Density-matrix bounds for the mercaptomethyl anion (H₂CSH⁻) as it twists about C–S, (6e, 6o)

The model geometry is Cs, with these bond lengths in Å: C–S 1.76; C–H1, C–H2 1.10; S–H3 1.39. Angles: H1–C–S 110°, H3–S–C 105°. Dihedral: H1–C–S–H3 119°. From there the two halves turn rigidly about C–S, until the dihedral H1–C–S–H3 is θ = 0°, 30°, 60°, 90°, 120°, 150° and 180°. At each point H is the Coulomb Hamiltonian of 6 electrons in the 6 natural orbitals of a singlet CASSCF/cc-pVDZ solution, with 10 inner orbitals kept full. This finite model is defined by its integrals in double precision, and its lower bounds say nothing about the continuum.

Orbitals at 120° (main atomic weights):
1: σ(C–S, C–H); C 2p 39%, H1 1s 18%, H2 1s 18%
2: σ(C–H); C 2p 50%, H1/H2 1s 50%
3: σ(C–S); C 2p 41%, S 3p 38%
4: σ*(C–S, C–H); C 2s 31%, S 3p 19%, C 2p 15%
5: σ*(C–H); C 2p 40%, H2 1s 22%, non-valence 15%
6: σ*(C–S, C–H1); C 2p 44%, S 3p 14%, H1 1s 12%, non-valence 12%

E(θ) is H's lowest singlet eigenvalue, in millihartree (mEh) from −437.048 hartree. The correlation energy will mean its depth below the restricted Hartree–Fock solution of H that is reached from Φ, the closed-shell determinant of these orbitals with most weight in that state. How do the lower bounds hold up along this path, and do MP2 or coupled cluster fall below them?

Energy bounds are rounded outwards (lower ones down, upper ones up), and MP2, CCSD and CCSD(T) energies towards E. The bounds' gaps, and the percentages that follow, come from the printed numbers.

⟨H⟩ is linear in the one- and two-electron density matrices (the moments), so its minimum under conditions that every state obeys is a lower bound, here certified in interval arithmetic. The minimizing moments are called the optimum. With annihilators a, occupations n = a†a and their total N, ⟨B†B⟩ ≥ 0 for any linear combination B of monomials aa (D), a†a† (Q) or a†a (G). For aaa (T1) or a†aa (T2), the three-electron terms cancel in ⟨B†B + BB†⟩ ≥ 0. The moments are spin-invariant, and obey the sum rules ⟨X(N − 6)⟩ = ⟨XS_z⟩ = 0 for X = 1 or a†a.

Full CI gives the trial state Ψ, which is numerically exact, so the gaps below are the lower bounds' own slack.
θ | natural occupations | weight of Φ | correlation energy | E ≤
0° | 1.98 1.98 1.98 0.02 0.02 0.02 | 0.97 | 54.8 | −40.416
30° | 1.98 1.98 1.98 0.02 0.02 0.02 | 0.97 | 54.8 | −34.044
60° | 1.98 1.98 1.98 0.02 0.02 0.02 | 0.97 | 54.9 | −40.616
90° | 1.98 1.98 1.98 0.02 0.02 0.02 | 0.97 | 55.0 | −51.108
120° | 1.98 1.98 1.98 0.02 0.02 0.02 | 0.97 | 55.1 | −55.574
150° | 1.98 1.98 1.98 0.02 0.02 0.02 | 0.97 | 55.0 | −50.516
180° | 1.98 1.98 1.98 0.02 0.02 0.02 | 0.97 | 54.9 | −39.919

Lower bounds, with each gap as a share of the correlation energy:
θ | DQ | DQG | DQG+T1 | DQG+T1+T2
0° | −221.7 (331%) | −43.53 (5.7%) | −41.084 (1.2%) | −40.516 (0.18%)
30° | −216.5 (333%) | −37.13 (5.6%) | −34.712 (1.2%) | −34.146 (0.19%)
60° | −224.3 (335%) | −43.70 (5.6%) | −41.283 (1.2%) | −40.718 (0.19%)
90° | −235.2 (335%) | −54.20 (5.6%) | −51.774 (1.2%) | −51.211 (0.19%)
120° | −239.9 (335%) | −58.67 (5.6%) | −56.240 (1.2%) | −55.677 (0.19%)
150° | −234.6 (335%) | −53.61 (5.6%) | −51.182 (1.2%) | −50.619 (0.19%)
180° | −223.5 (334%) | −43.00 (5.6%) | −40.586 (1.2%) | −40.021 (0.19%)
mean seconds | 0.1 | 0.3 | 0.5 | 2.6

Next is the DQG optimum, uncertified. An eigenvalue is the least value of a condition's mean square over B with coefficients of norm 1 (– if above −10⁻⁵).
θ | DQG gap | largest difference from Ψ's occupations | T1 eigenvalue | T2 eigenvalue | gap closed by T1
0° | 3.114 | 0.0027 | −0.0030 | −0.0043 | 79%
30° | 3.086 | 0.0026 | −0.0029 | −0.0043 | 78%
60° | 3.084 | 0.0026 | −0.0029 | −0.0043 | 78%
90° | 3.092 | 0.0027 | −0.0030 | −0.0043 | 78%
120° | 3.096 | 0.0027 | −0.0030 | −0.0043 | 78%
150° | 3.094 | 0.0027 | −0.0030 | −0.0043 | 78%
180° | 3.081 | 0.0026 | −0.0029 | −0.0043 | 78%

At 0°, where the DQG gap is largest in mEh, Ψ has the leading weights |222000⟩ 0.970, |022002⟩ 0.0034, |112101⟩ 0.0029 (digits are occupations of that point's natural orbitals, in order). The DQG optimum violates T1, for example on orbitals 1 [σ(C–S)], 4 [σ*(C–S, C–H)] and 6 [σ*(C–S)]. Take B₁ = a₄↓a₄↑a₁↑ and B₂ = a₆↓a₆↑a₁↑ (braces are anticommutators).
rounded mean of | Ψ | DQG
{B₁†, B₁} = n₁↑n₄↑n₄↓ + (1−n₁↑)(1−n₄↑)(1−n₄↓) = 1 − n₁↑ − n₄↑ − n₄↓ + n₁↑n₄↑ + n₁↑n₄↓ + n₄↑n₄↓ | 0.0103 | 0.0105
{B₂†, B₂} = n₁↑n₆↑n₆↓ + (1−n₁↑)(1−n₆↑)(1−n₆↓) | 0.0017 | 0.0004
{B₁†, B₂} = [n₁↑ + (1−n₁↑)]a†₄↑a†₄↓a₆↓a₆↑ = a†₄↑a†₄↓a₆↓a₆↑ | 0.0030 | 0.0033
In the last column the cross term's size exceeds the Cauchy–Schwarz limit √(0.0105×0.0004) = 0.0020. For B = B₁ − 3B₂, ⟨B†B + BB†⟩ = 0.0105 + 9×0.0004 − 6×0.0033 = −0.0057, against 0.0076 in Ψ. Alone, this 2×2 block gains next to nothing.

That optimum also violates T2, for example on orbitals 1 [σ(C–S)], 4 [σ*(C–S, C–H)] and 6 [σ*(C–S)]. Take B₁ = a†₆↓a₄↑a₁↑ and B₂ = a†₄↓a₆↑a₁↑.
rounded mean of | Ψ | DQG
{B₁†, B₁} = n₁↑n₄↑(1−n₆↓) + (1−n₁↑)(1−n₄↑)n₆↓ = n₆↓ + n₁↑n₄↑ − n₁↑n₆↓ − n₄↑n₆↓ | 0.0117 | 0.0112
{B₂†, B₂} = n₁↑(1−n₄↓)n₆↑ + (1−n₁↑)n₄↓(1−n₆↑) | 0.0018 | 0.0004
{B₁†, B₂} = −[n₁↑ + (1−n₁↑)]a†₄↑a†₄↓a₆↓a₆↑ = −a†₄↑a†₄↓a₆↓a₆↑ | −0.0030 | −0.0033
In the last column the cross term's size exceeds the Cauchy–Schwarz limit √(0.0112×0.0004) = 0.0021. For B = B₁ + 3B₂, ⟨B†B + BB†⟩ = 0.0112 + 9×0.0004 − 6×0.0033 = −0.0050, against 0.0099 in Ψ. Alone, this 2×2 block gains next to nothing.

At 30°, Ψ has the leading weights |222000⟩ 0.969, |121101⟩ 0.0055, |211110⟩ 0.0038. The DQG optimum violates T1, for example on orbitals 2 [σ(C–H1)], 3 [σ(C–S, C–H2)], 4 [σ*(C–S, C–H)] and 5 [σ*(C–H)]. Take B₁ = a₄↓a₄↑a₂↑, B₂ = a₅↓a₄↑a₂↑ and B₃ = a₄↓a₄↑a₃↑.
rounded mean of | Ψ | DQG
{B₁†, B₁} = n₂↑n₄↑n₄↓ + (1−n₂↑)(1−n₄↑)(1−n₄↓) = 1 − n₂↑ − n₄↑ − n₄↓ + n₂↑n₄↑ + n₂↑n₄↓ + n₄↑n₄↓ | 0.0101 | 0.0097
{B₂†, B₂} = n₂↑n₄↑n₅↓ + (1−n₂↑)(1−n₄↑)(1−n₅↓) | 0.0054 | 0.0049
{B₃†, B₃} = n₃↑n₄↑n₄↓ + (1−n₃↑)(1−n₄↑)(1−n₄↓) | 0.0030 | 0.0005
{B₁†, B₂} = [n₂↑n₄↑ − (1−n₂↑)(1−n₄↑)]a†₄↓a₅↓ = −(1 − n₂↑ − n₄↑)a†₄↓a₅↓ | 0.0025 | 0.0024
{B₁†, B₃} = [n₄↑n₄↓ − (1−n₄↑)(1−n₄↓)]a†₂↑a₃↑ = −(1 − n₄↑ − n₄↓)a†₂↑a₃↑ | 0.0022 | 0.0030
{B₂†, B₃} = [n₄↑ + (1−n₄↑)]a†₂↑a†₅↓a₄↓a₃↑ = a†₂↑a†₅↓a₄↓a₃↑ | −0.0014 | −0.0017
For B = B₁ − B₂ − 2B₃, the last column gives ⟨B†B + BB†⟩ = 0.0097 + 0.0049 + 4×0.0005 − 2×0.0024 − 4×0.0030 − 4×0.0017 = −0.0070, against 0.0081 in Ψ. Alone, this 3×3 block, the better of two tried, gives E ≥ −37.10, closing 1.0% of the gap.

At 120°, Ψ has the leading weights |222000⟩ 0.969, |220200⟩ 0.0046, |121101⟩ 0.0045. The DQG optimum violates T1, for example on orbitals 3 [σ(C–S)], 4 [σ*(C–S, C–H)] and 6 [σ*(C–S, C–H1)]. Take B₁ = a₆↓a₆↑a₃↑ and B₂ = a₄↓a₄↑a₃↑.
rounded mean of | Ψ | DQG
{B₁†, B₁} = n₃↑n₆↑n₆↓ + (1−n₃↑)(1−n₆↑)(1−n₆↓) = 1 − n₃↑ − n₆↑ − n₆↓ + n₃↑n₆↑ + n₃↑n₆↓ + n₆↑n₆↓ | 0.0099 | 0.0112
{B₂†, B₂} = n₃↑n₄↑n₄↓ + (1−n₃↑)(1−n₄↑)(1−n₄↓) | 0.0021 | 0.0000
{B₁†, B₂} = [n₃↑ + (1−n₃↑)]a†₆↑a†₆↓a₄↓a₄↑ = a†₆↑a†₆↓a₄↓a₄↑ | 0.0031 | 0.0033
In the last column B₂ has a mean square of about zero, which by Cauchy–Schwarz leaves no room for such a cross term. For B = B₁ − 3B₂, ⟨B†B + BB†⟩ = 0.0112 + 9×0.0000 − 6×0.0033 = −0.0086, against 0.0102 in Ψ. Alone, this 2×2 block gives E ≥ −58.63, closing 1.3% of the gap.

That optimum also violates T2, for example on orbitals 1 [σ(C–S, C–H)], 2 [σ(C–H)], 4 [σ*(C–S, C–H)] and 5 [σ*(C–H)]. Take B₁ = a†₂↓a₄↑a₂↑ and B₂ = a†₁↓a₅↑a₂↑.
rounded mean of | Ψ | DQG
{B₁†, B₁} = n₂↑(1−n₂↓)n₄↑ + (1−n₂↑)n₂↓(1−n₄↑) = n₂↓ − n₂↑n₂↓ + n₂↑n₄↑ − n₂↓n₄↑ | 0.0060 | 0.0048
{B₂†, B₂} = (1−n₁↓)n₂↑n₅↑ + n₁↓(1−n₂↑)(1−n₅↑) | 0.0021 | −0.0001
{B₁†, B₂} = −[n₂↑ + (1−n₂↑)]a†₁↓a†₄↑a₅↑a₂↓ = −a†₁↓a†₄↑a₅↑a₂↓ | 0.0019 | 0.0019
The last column's −0.0001 for B₂ is already impossible, and the cross term makes it worse. For B = B₁ − 2B₂, ⟨B†B + BB†⟩ = 0.0048 − 4×0.0001 − 4×0.0019 = −0.0032, against 0.0068 in Ψ. Alone, this 2×2 block gains next to nothing.

MP2, CCSD (iterated from the CISD amplitudes) and CCSD(T) are floating-point values for the same H, on the restricted Hartree–Fock solution that Φ relaxes to.
θ | HOMO–LUMO gap (hartree) | MP2 | CCSD | CCSD(T)
0° | 1.01 | −28.1 | −40.11 | −40.327
30° | 1.00 | −21.8 | −33.74 | −33.955
60° | 1.00 | −28.4 | −40.31 | −40.524
90° | 0.99 | −38.9 | −50.80 | −51.016
120° | 0.99 | −43.3 | −55.27 | −55.481
150° | 0.99 | −38.3 | −50.21 | −50.424
180° | 1.00 | −27.7 | −39.61 | −39.827
All the values shown lie above the upper bounds, and so above E.

One point's lower bound and another's upper bound enclose E(30°) − E(120°), which the trial energies put at 21.53.
conditions | at least | at most | width over that
DQG | −37.13 − (−55.574) = 18.444 | −34.044 − (−58.67) = 24.626 | 29%
DQG+T1 | −34.712 − (−55.574) = 20.862 | −34.044 − (−56.240) = 22.196 | 6.2%
DQG+T1+T2 | −34.146 − (−55.574) = 21.428 | −34.044 − (−55.677) = 21.633 | 0.95%
DQG proves that 120° is the lowest of these points in this orbital space, whereas DQ cannot rule out 0°, 30°, 60°, 90°, 150° or 180°.